Binary alloy on the fcc lattice, with V₁, V₂, V₃ and Y

The infinite fcc lattice consists of the integer points (x, y, z) with x + y + z even, with metric R² = x² + y² + z². Each site has an occupation n = 0 or 1, and H = Σ V nᵢnⱼ + Σ Y nᵢnⱼnₖnₗ, counting each pair once, with couplings labelled by symmetry class. A solute atom has n = 1, and a host atom n = 0. Y acts on every image of the regular tetrahedron (0,0,0), (1,1,0), (1,0,1), (0,1,1) (2 per site).

class | R² | example | pairs per site
1 | 2 | (0,0,0) to (1,1,0) | 6
2 | 4 | (0,0,0) to (2,0,0) | 3
3 | 6 | (0,0,0) to (2,1,1) | 12

Bound the least energy per site E₀ at each concentration θ from 0 to 1, for (V₁, V₂, V₃, Y) = (10, −6, 4, −3), (4, −2, −1, −1), (−3, 3, 1, 1), (6, 2, 1, 1) and (6, 1, −3, −3).

With spatial averages θ = ⟨n⟩, P = ⟨nᵢnⱼ⟩ and U = ⟨nᵢnⱼnₖnₗ⟩, the energy per site is E = 6V₁P₁ + 3V₂P₂ + 12V₃P₃ + 2YU. An inequality that holds in every state of a small cluster can be averaged over all the cluster's symmetry images. That makes it a linear constraint on these moments in any configuration, periodic or not. Below, a, b, c, … are the values on a cluster's sites, in order, and brackets give the classes of their pairs. Coexisting domains of two structures attain the chord between their points (θ, E). Kanamori's method proves a chord to be E₀ by writing E minus the chord as a sum of nonnegative terms.

For (10, −6, 4, −3), E = 60P₁ − 18P₂ + 48P₃ − 6U. A search of periodic cells suggests these structures, with moments (θ, P₁, P₂, P₃, U):
I: the pure host; (0, 0, 0, 0, 0); E = 0
II: solute atoms only at (0,0,0), with periods (2,0,0), (0,2,0), (0,0,2) (4-site cell, L1₂ order); (1/4, 0, 1/4, 0, 0); E = −9/2
III: solute atoms only where y ≡ 0 mod 2 (2-site cell, L1₀ order); (1/2, 1/6, 1/2, 1/6, 0); E = 9
IV: host atoms only at (0,0,0), with periods (2,0,0), (0,2,0), (0,0,2) (4-site cell, L1₂ order); (3/4, 1/2, 3/4, 1/2, 0); E = 81/2
V: the pure solute; (1, 1, 1, 1, 1); E = 84

On the right triangle a (0,0,0), b (2,0,0), c (0,1,1) [ac in class 1; ab in 2; bc in 3], the integer N = b+c−a has ⟨N⟩ = θ and ⟨N²⟩ = 3θ − 2P₁ − 2P₂ + 2P₃, so N(N−1) ≥ 0 gives L₁ = θ − P₁ − P₂ + P₃ ≥ 0.
On the regular tetrahedron a (0,0,0), b (1,1,0), c (1,0,1), d (0,1,1), add these lines, whose means follow the arrows:
  ab + ac + ad + bc + bd + cd → 6P₁
  −6abcd → −6U
Over 2⁴ states the least sum is 0, so L₂ = P₁ − U ≥ 0.
Chord I–II is exact, as E + 18θ = 18L₁ + 6L₂ + 72P₁ + 30P₃ ≥ 0.
On the tetrahedron a (0,−1,−1), b (2,0,0), c (1,1,0), d (1,0,1) [bc, bd, cd in 1; ab, ac, ad in 3], N = a+b+c+d has ⟨N⟩ = 4θ and ⟨N²⟩ = 4θ + 6P₁ + 6P₃, so (N−1)(N−2) ≥ 0 gives L₃ = 1 − 4θ + 3P₁ + 3P₃ ≥ 0.
On the sites of L₂, add:
  −(a + b + c + d) → −4θ
  ab + ac + ad + bc + bd + cd → 6P₁
  −3abcd → −3U
Over 2⁴ states the least sum is −1, so L₄ = 1 − 4θ + 6P₁ − 3U ≥ 0.
Chord II–III is exact, as E − (54θ − 18) = 18L₁ + 10L₃ + 8L₄ + 18U ≥ 0.
On the sites of L₃, N = a+b+c+d has ⟨N⟩ = 4θ and ⟨N²⟩ = 4θ + 6P₁ + 6P₃, so (N−2)(N−3) ≥ 0 gives L₅ = 3 − 8θ + 3P₁ + 3P₃ ≥ 0.
On the regular tetrahedron a (0,0,0), b (1,1,0), c (1,0,1), d (0,1,1) [all pairs in class 1; abcd in U], L₆ = ⟨a(1−b)(1−c)(1−d) + (1−a)(1−c)(1−d) + (1−a)(1−b)(1−d) + (1−a)(1−b)(1−c)⟩ = 3 − 8θ + 6P₁ − U ≥ 0.
Chord III–IV is exact, as E − (126θ − 54) = 18L₁ + 10L₅ + 8L₆ + 2U ≥ 0.
On (0,0,0), (2,1,1) [in class 3], L₇ = ⟨(1−a)(1−b)⟩ = 1 − 2θ + P₃ ≥ 0.
On (0,0,0), (1,1,0) [in class 1], L₈ = ⟨(1−a)(1−b)⟩ = 1 − 2θ + P₁ ≥ 0.
Chord IV–V is exact, as E − (174θ − 90) = 18L₁ + 6L₆ + 30L₇ + 42L₈ ≥ 0.

The formation energies E − 84θ are −51/2 (II), −33 (III) and −45/2 (IV). A linear program at fixed θ also bounds E₀, starting from the range that the one-site moment leaves each term alone (Fréchet's inequalities). The table gives its bound at the θ of II, III and IV as larger clusters are admitted, and the worst gap there, relative to the 105/8 by which III beats a random arrangement with the same θ, which has E = 177/8.

θ | 1/4 | 1/2 | 3/4 | gap
each term alone (Fréchet) | −6 | −12 | 36 | 160%
plus L on ≤ 3 sites | −6 | −12 | 36 | 160%
plus L on ≤ 4 sites | −9/2 | 9 | 81/2 | 0

For (4, −2, −1, −1), E = 24P₁ − 6P₂ − 12P₃ − 2U. The candidates are:
I: θ = 0, E = 0
VI: solute atoms only where 2x + z ≡ 0 mod 4 (4-site cell, D0₂₂ order); (1/4, 0, 1/6, 1/12, 0); E = −2
VII: solute atoms only where 2x + z ≡ 0, 1 mod 4 (4-site cell, chalcopyrite-like order); (1/2, 1/6, 1/3, 1/3, 0); E = −2
V: θ = 1, E = 4

On the sites of L₁, (a−b+c)(a−b+c−1) ≥ 0 gives L₉ = θ + P₁ − P₂ − P₃ ≥ 0.
On the sites of L₃, N = b+c+d−a has ⟨N⟩ = 2θ and ⟨N²⟩ = 4θ + 6P₁ − 6P₃, so N(N−1) ≥ 0 gives L₁₀ = θ + 3P₁ − 3P₃ ≥ 0.
Chord I–VI is exact, as E + 8θ = 2L₂ + 6L₉ + 2L₁₀ + 10P₁ ≥ 0.
Chord VI–VII is exact, as E + 2 = 2L₄ + 6L₉ + 2L₁₀ + 4U ≥ 0.
On the sites of L₃, N = b+c+d−a has ⟨N⟩ = 2θ and ⟨N²⟩ = 4θ + 6P₁ − 6P₃, so (N−1)(N−2) ≥ 0 gives L₁₁ = 1 − θ + 3P₁ − 3P₃ ≥ 0.
Chord VII–V is exact, as E − (12θ − 8) = 2L₆ + 6L₉ + 2L₁₁ ≥ 0.
The formation energies E − 4θ are −3 (VI) and −4 (VII). At θ = 1/2 the linear program's bound, with Fréchet's inequalities always kept, drops from −2 to −3 without L₉. No other single L matters there.

For (−3, 3, 1, 1), E = −18P₁ + 9P₂ + 12P₃ + 2U. The candidates are:
I: θ = 0, E = 0
VIII: solute atoms only where x + y − z ≡ 0 mod 3 (3-site cell, space group P-3m1); (1/3, 1/6, 0, 1/12, 0); E = −2
IX: solute atoms only where x + y − z ≡ 0 mod 4 (2-site cell, L1₁ order); (1/2, 1/4, 0, 1/4, 0); E = −3/2
X: host atoms only where x + y − z ≡ 0 mod 3 (3-site cell, space group P-3m1); (2/3, 1/2, 1/3, 5/12, 1/3); E = −1/3
XI: host atoms only at (0,0,0), (1,0,3), (0,1,3), (0,0,4), with periods (4,1,1), (1,4,1), (1,1,4) (27-site cell, space group R3m); (23/27, 20/27, 19/27, 19/27, 31/54); E = 70/27
V: θ = 1, E = 5

On the tetrahedron a (0,0,0), b (2,0,0), c (1,1,0), d (1,2,1) [ac, bc, cd in 1; ab in 2; ad, bd in 3], N = a+b−c+d has ⟨N⟩ = 2θ and ⟨N²⟩ = 4θ − 6P₁ + 2P₂ + 4P₃, so N(N−1) ≥ 0 gives L₁₂ = θ − 3P₁ + P₂ + 2P₃ ≥ 0.
Chord I–VIII is exact, as E + 6θ = 6L₁₂ + 3P₂ + 2U ≥ 0.
On a (2,1,−1), b (0,0,0), c (1,1,0), d (0,2,0), e (2,1,1) [ac, bc, cd, ce in 1; ae, bd in 2; ab, ad, be, de in 3], N = a+b−c+d+e has ⟨N⟩ = 3θ and ⟨N²⟩ = 5θ − 8P₁ + 4P₂ + 8P₃, so (N−1)(N−2) ≥ 0 gives L₁₃ = 1 − 2θ − 4P₁ + 2P₂ + 4P₃ ≥ 0.
On the octahedron a (0,0,0), b (2,0,0), c (1,1,0), d (1,0,1), e (0,1,1), f (2,1,1), add:
  2(c + d) → 4θ
  −(ac + ad + bc + bd + ce + cf + de + df) → −8P₁
  ab + ef → 2P₂
  acde + bcdf → 2U
Over 2⁶ states the least sum is 0, so L₁₄ = 2θ − 4P₁ + P₂ + U ≥ 0.
Chord VIII–IX is exact, as E − (3θ − 3) = 3L₁₃ + (3/2)L₁₄ + (3/2)P₂ + (1/2)U ≥ 0.
On (0,0,0), (2,0,0) [in class 2], L₁₅ = ⟨(1−a)(1−b)⟩ = 1 − 2θ + P₂ ≥ 0.
On the tetrahedron a (2,1,−1), b (0,0,0), c (0,2,0), d (2,1,1) [ad, bc in 2; ab, ac, bd, cd in 3], N = a+b+c+d has ⟨N⟩ = 4θ and ⟨N²⟩ = 4θ + 4P₂ + 8P₃, so (N−2)(N−3) ≥ 0 gives L₁₆ = 3 − 8θ + 2P₂ + 4P₃ ≥ 0.
Chord IX–X is exact, as E − (7θ − 5) = (5/2)L₁₃ + 2L₁₄ + L₁₅ + (1/2)L₁₆ ≥ 0.
On the sites of L₁₃, N = a+b−c+d+e has ⟨N⟩ = 3θ and ⟨N²⟩ = 5θ − 8P₁ + 4P₂ + 8P₃, so (N−2)(N−3) ≥ 0 gives L₁₇ = 3 − 5θ − 4P₁ + 2P₂ + 4P₃ ≥ 0.
On a (0,0,0), b (2,0,0), c (1,1,0), d (0,−1,1), e (2,−1,1), f (1,1,2) [ac, ad, bc, be in 1; ab, cf, de in 2; ae, af, bd, bf, cd, ce, df, ef in 3], N = a+b+c+d+e+f has ⟨N⟩ = 6θ and ⟨N²⟩ = 6θ + 8P₁ + 6P₂ + 16P₃, so (N−4)(N−5) ≥ 0 gives L₁₈ = 10 − 24θ + 4P₁ + 3P₂ + 8P₃ ≥ 0.
Chord X–XI is not proved: E − ((79/5)θ − 547/50) = (8/25)L₇ + 2L₁₄ + (13/10)L₁₅ + (66/25)L₁₇ + (7/50)L₁₈ ≥ 0 falls 11/150 short, at moments (4/5, 13/20, 3/5, 3/5, 2/5) for which no structure was found.
Chord XI–V is not proved: E − ((65/4)θ − 113/10) = (7/5)L₇ + 2L₁₄ + (7/4)L₁₅ + (51/20)L₁₇ + (1/20)L₁₈ ≥ 0 falls 1/20 short.
The formation energies E − 5θ are −11/3 (VIII), −4 (IX), −11/3 (X) and −5/3 (XI). At θ = 1/2 the linear program's bound drops from −3/2 to −7/3 without L₁₃ and −3 without L₁₄. No other single L matters there.

For (6, 2, 1, 1), E = 36P₁ + 6P₂ + 12P₃ + 2U. The candidates are:
I: θ = 0, E = 0
XII: solute atoms only at (0,0,0), with periods (2,2,0), (2,0,2), (0,2,2) (8-site cell, space group Fm-3m); (1/8, 0, 0, 0, 0); E = 0
II: θ = 1/4, E = 3/2
XIII: solute atoms only at (0,0,0), (1,0,1), (1,0,3), with periods (2,2,0), (2,0,2), (0,2,2) (8-site cell, space group I4/mmm); (3/8, 1/12, 1/4, 1/12, 0); E = 11/2
III: θ = 1/2, E = 11
XIV: host atoms only at (0,0,0), (1,0,1), (1,0,3), with periods (2,2,0), (2,0,2), (0,2,2) (8-site cell, space group I4/mmm); (5/8, 1/3, 1/2, 1/3, 0); E = 19
IV: θ = 3/4, E = 57/2
XV: host atoms only at (0,0,0), with periods (2,2,0), (2,0,2), (0,2,2) (8-site cell, space group Fm-3m); (7/8, 3/4, 3/4, 3/4, 1/2); E = 83/2
V: θ = 1, E = 56

Chord I–XII is exact, as E = 36P₁ + 6P₂ + 12P₃ + 2U ≥ 0.
On a (1,0,−1), b (1,−1,0), c (0,0,0), d (2,0,0), e (1,1,0), f (0,−1,1), g (1,0,1), k (0,1,1) [ab, ac, ad, ae, bc, bd, bf, bg, ce, cf, cg, ck, de, dg, eg, ek, fg, gk in 1; ag, be, cd, fk in 2; af, ak, bk, df, dk, ef in 3], N = a+b+c+d+e+f+g+k has ⟨N⟩ = 8θ and ⟨N²⟩ = 8θ + 36P₁ + 8P₂ + 12P₃, so (N−1)(N−2) ≥ 0 gives L₁₉ = 1 − 8θ + 18P₁ + 4P₂ + 6P₃ ≥ 0.
Chord XII–II is exact, as E − (12θ − 3/2) = (3/2)L₁₉ + 9P₁ + 3P₃ + 2U ≥ 0.
On the sites of L₁₉, N = a+b+c+d+e+f+g+k has ⟨N⟩ = 8θ and ⟨N²⟩ = 8θ + 36P₁ + 8P₂ + 12P₃, so (N−2)(N−3) ≥ 0 gives L₂₀ = 3 − 16θ + 18P₁ + 4P₂ + 6P₃ ≥ 0.
Chord II–XIII is exact, as E − (32θ − 13/2) = L₃ + L₄ + (3/2)L₂₀ + 5U ≥ 0.
On the sites of L₁₉, N = a+b+c+d+e+f+g+k has ⟨N⟩ = 8θ and ⟨N²⟩ = 8θ + 36P₁ + 8P₂ + 12P₃, so (N−3)(N−4) ≥ 0 gives L₂₁ = 3 − 12θ + 9P₁ + 2P₂ + 3P₃ ≥ 0.
Chord XIII–III is exact, as E − (44θ − 11) = L₃ + L₄ + 3L₂₁ + 5U ≥ 0.
On the sites of L₁₉, N = a+b+c+d+e+f+g+k has ⟨N⟩ = 8θ and ⟨N²⟩ = 8θ + 36P₁ + 8P₂ + 12P₃, so (N−4)(N−5) ≥ 0 gives L₂₂ = 5 − 16θ + 9P₁ + 2P₂ + 3P₃ ≥ 0.
Chord III–XIV is exact, as E − (64θ − 21) = L₅ + L₆ + 3L₂₂ + 3U ≥ 0.
On the sites of L₁₉, N = a+b+c+d+e+f+g+k has ⟨N⟩ = 8θ and ⟨N²⟩ = 8θ + 36P₁ + 8P₂ + 12P₃, so (N−5)(N−6) ≥ 0 gives L₂₃ = 15 − 40θ + 18P₁ + 4P₂ + 6P₃ ≥ 0.
Chord XIV–IV is exact, as E − (76θ − 57/2) = L₅ + L₆ + (3/2)L₂₃ + 3U ≥ 0.
On the sites of L₂, add:
  a + b + c + d → 4θ
  −(ab + ac + ad + bc + bd + cd) → −6P₁
  2abcd → 2U
Over 2⁴ states the least sum is 0, so L₂₄ = 2θ − 3P₁ + U ≥ 0.
On the sites of L₁₉, N = a+b+c+d+e+f+g+k has ⟨N⟩ = 8θ and ⟨N²⟩ = 8θ + 36P₁ + 8P₂ + 12P₃, so (N−6)(N−7) ≥ 0 gives L₂₅ = 21 − 48θ + 18P₁ + 4P₂ + 6P₃ ≥ 0.
Chord IV–XV is exact, as E − (104θ − 99/2) = 3L₇ + 15L₈ + 2L₂₄ + (3/2)L₂₅ ≥ 0.
Chord XV–V is exact, as E − (116θ − 60) = 12L₇ + 42L₈ + 6L₁₅ + 2L₂₄ ≥ 0.
The formation energies E − 56θ are −7 (XII), −25/2 (II), −31/2 (XIII), −17 (III), −16 (XIV), −27/2 (IV) and −15/2 (XV).

For (6, 1, −3, −3), E = 36P₁ + 3P₂ − 36P₃ − 6U. The candidates are:
I: θ = 0, E = 0
XVI: solute atoms only where 3x + 5y − z ≡ 0 mod 12 (6-site cell, space group C2/m); (1/6, 0, 0, 1/18, 0); E = −2
XVII: solute atoms only where x − z ≡ 0 mod 3 (3-site cell, space group Immm); (1/3, 1/18, 1/9, 1/6, 0); E = −11/3
VII: θ = 1/2, E = −5
V: θ = 1, E = −3

On a (0,0,0), b (1,1,0), c (1,0,1), d (0,1,1), e (2,2,2), add:
  e → θ
  bc + bd + cd → 3P₁
  −(be + ce + de) → −3P₃
  −abcd → −U
Over 2⁵ states the least sum is 0, so L₂₆ = θ + 3P₁ − 3P₃ − U ≥ 0.
Chord I–XVI is exact, as E + 12θ = 6L₁₀ + 6L₂₆ + 3P₂ ≥ 0.
On the regular octahedron a (1,0,−1), b (1,−1,0), c (0,0,0), d (2,0,0), e (1,1,0), f (1,0,1) [ab, ac, ad, ae, bc, bd, bf, ce, cf, de, df, ef in 1; af, be, cd in 2], N = a+b+c+d+e+f has ⟨N⟩ = 6θ and ⟨N²⟩ = 6θ + 24P₁ + 6P₂, so (N−1)(N−2) ≥ 0 gives L₂₇ = 1 − 6θ + 12P₁ + 3P₂ ≥ 0.
On a (1,0,−1), b (0,1,−1), c (1,−1,0), d (2,0,0), e (−1,1,0), f (0,2,0), g (1,0,1), k (0,1,1), add:
  a + b + g + k → 4θ
  ac + ad + be + bf + cd + cg + dg + ef + ek + fk − (ab + gk) → 8P₁
  ag + bk → 2P₂
  −(ae + af + bc + bd + ck + dk + eg + fg) − 2(ak + bg) → −12P₃
Over 2⁸ states the least sum is 0, so L₂₈ = 2θ + 4P₁ + P₂ − 6P₃ ≥ 0.
Chord XVI–XVII is exact, as E − (−10θ − 1/3) = 2L₁₀ + 6L₂₆ + (1/3)L₂₇ + 2L₂₈ ≥ 0.
Chord XVII–VII is exact, as E − (−8θ − 1) = L₄ + 3L₁₀ + 3L₂₆ + 3L₂₈ ≥ 0.
On a (0,0,0), b (1,1,0), c (2,1,1), d (1,2,1), e (0,0,2) [ab, bc, bd, cd in 1; ae in 2; ac, ad, be, ce, de in 3], N = b+c+d−a−e has ⟨N⟩ = θ and ⟨N²⟩ = 5θ + 4P₁ + 2P₂ − 10P₃, so N(N−1) ≥ 0 gives L₂₉ = 2θ + 2P₁ + P₂ − 5P₃ ≥ 0.
Chord VII–V is exact, as E − (4θ − 7) = 2L₄ + L₉ + 5L₁₁ + 4L₂₉ ≥ 0.
The formation energies E + 3θ are −3/2 (XVI), −8/3 (XVII) and −7/2 (VII).

The searches whose results were kept took 3 s.